Ten spins with all-to-all anisotropic exchange: bounds from sums of squares

Ten spins ½ in a fully symmetric state have antiferromagnetic couplings along x and ferromagnetic ones along y, in a field (0, 0, 10). On the 11 states of S = 5, with [S_x, S_y] = iS_z,
H = S_x² − S_y² − 10 S_z.
Bound the lowest eigenvalue E.

Bounds are rounded outwards (lower ones down, upper ones up). Gaps and percentages come from the printed numbers, unless stated otherwise.

A coherent state along the unit vector n has ⟨S_x²⟩ = 22.5 n_x² + 2.5, so ⟨H⟩ = 22.5 n_x² − 22.5 n_y² − 50 n_z. At n = (0, 0, 1), E ≤ −50.00. At the unrounded minimum the curvatures of ⟨H⟩/S are 1.000 and 19.00, so harmonic fluctuations would lower its −50.000 by (√19.00 − √1.000)²/4, to −52.821 (uncertified). With m the projection on the unrounded best n, the states m = 4 and 3 lie 10.0 and 20.0 above m = 5, and |⟨5|H|3⟩| ≈ 6.71. Mixing m ≥ 3 gives E ≤ −52.041, m ≥ 1 gives E ≤ −52.435 and m ≥ −3 gives E ≤ −52.479.

Berezin–Lieb. H is an integral over coherent-state projectors, which resolve the identity, of a function found by S_x → 6 n_x and S_x² → 6·6.5 n_x² − 3. So E is at least that function's minimum on the sphere. The function is 39 n_x² − 39 n_y² − 60 n_z. Adding 39 (n² − 1) and completing squares, E ≥ −39 − 30²/39 ≥ −62.08.

Real squares. Adding 1 times the Casimir S_x² + S_y² + S_z² = 30 gives H + 30 = 2 S_x² + S_z² − 10 S_z. Completing each square, E ≥ −30 − 5² ≥ −55.00. Equality would need the sharp values S_x = 0 and S_z = 5, against ΔS_x ΔS_y ≥ |⟨S_z⟩|/2 = 2.5.

Complex squares are positive too, and bring in the commutators:
A = 2.08 S_x + 0.4 iS_y, A†A = 4.3264 S_x² + 0.16 S_y² − 0.832 S_z,
B = 1.08 S_z − 4.8, B†B = 1.1664 S_z² − 10.368 S_z + 23.04.
With 1.08 times the Casimir,
H + 32.4 = 2.08 S_x² + 0.08 S_y² + 1.08 S_z² − 10 S_z = A†A/2.08 + B†B/1.08 + r S_y² − 4.8²/1.08,
where r = 0.08 − 0.4²/2.08 ≈ 0.0031 > 0. So E ≥ −32.4 − 4.8²/1.08 ≥ −53.74.

Diagonalization gives E ≤ −52.47998, which is about 2.48 below the best coherent state's −50.000. Gaps are shares of that 2.48. The ground state's unrounded moments give ⟨A†A/2.08⟩ ≈ 0.48, ⟨B†B/1.08⟩ ≈ 0.75 and ⟨r S_y²⟩ ≈ 0.019. The harmonic estimate is too low by 14%. The best sums of squares of polynomials of degree d in the spin give these bounds, beside the (uncertified) moments of their dual solutions. Each row has its own certificate, which isn't printed, so d = 1 can beat the rounded squares above.
d | operators | E ≥ | gap | ⟨S_x²⟩ | ⟨S_y²⟩ | ⟨S_z²⟩ | ⟨S_z⟩ | time
1 | 4 | −53.68909 | 49% | 0.46 | 10.40 | 19.14 | 4.37 | 20 ms
2 | 9 | −52.48068 | 0.028% | 0.90 | 6.34 | 22.76 | 4.70 | 50 ms
3 | 16 | −52.47999 | 0.00040% | 0.90 | 6.33 | 22.77 | 4.70 | 0.1 s
exact | – | −52.47999 | – | 0.90 | 6.33 | 22.77 | 4.70 | –

For other spins, with the linear terms multiplied by S/5, the energy, that scale and each method's gap are below. The row S = 5 uses the figures above, and the others unrounded ones.
S | E ≤ | scale | Berezin–Lieb | real squares | d = 1 | d = 2
5/2 | −13.48 | 0.987 | 606% | 153% | 83% | ≤0.01%
5 | −52.47 | 2.48 | 387% | 102% | 49% | 0.028%
10 | −205.83 | 5.83 | 280% | 71% | 31% | 0.045%
20 | −813.15 | 13.2 | 221% | 52% | 21% | 0.055%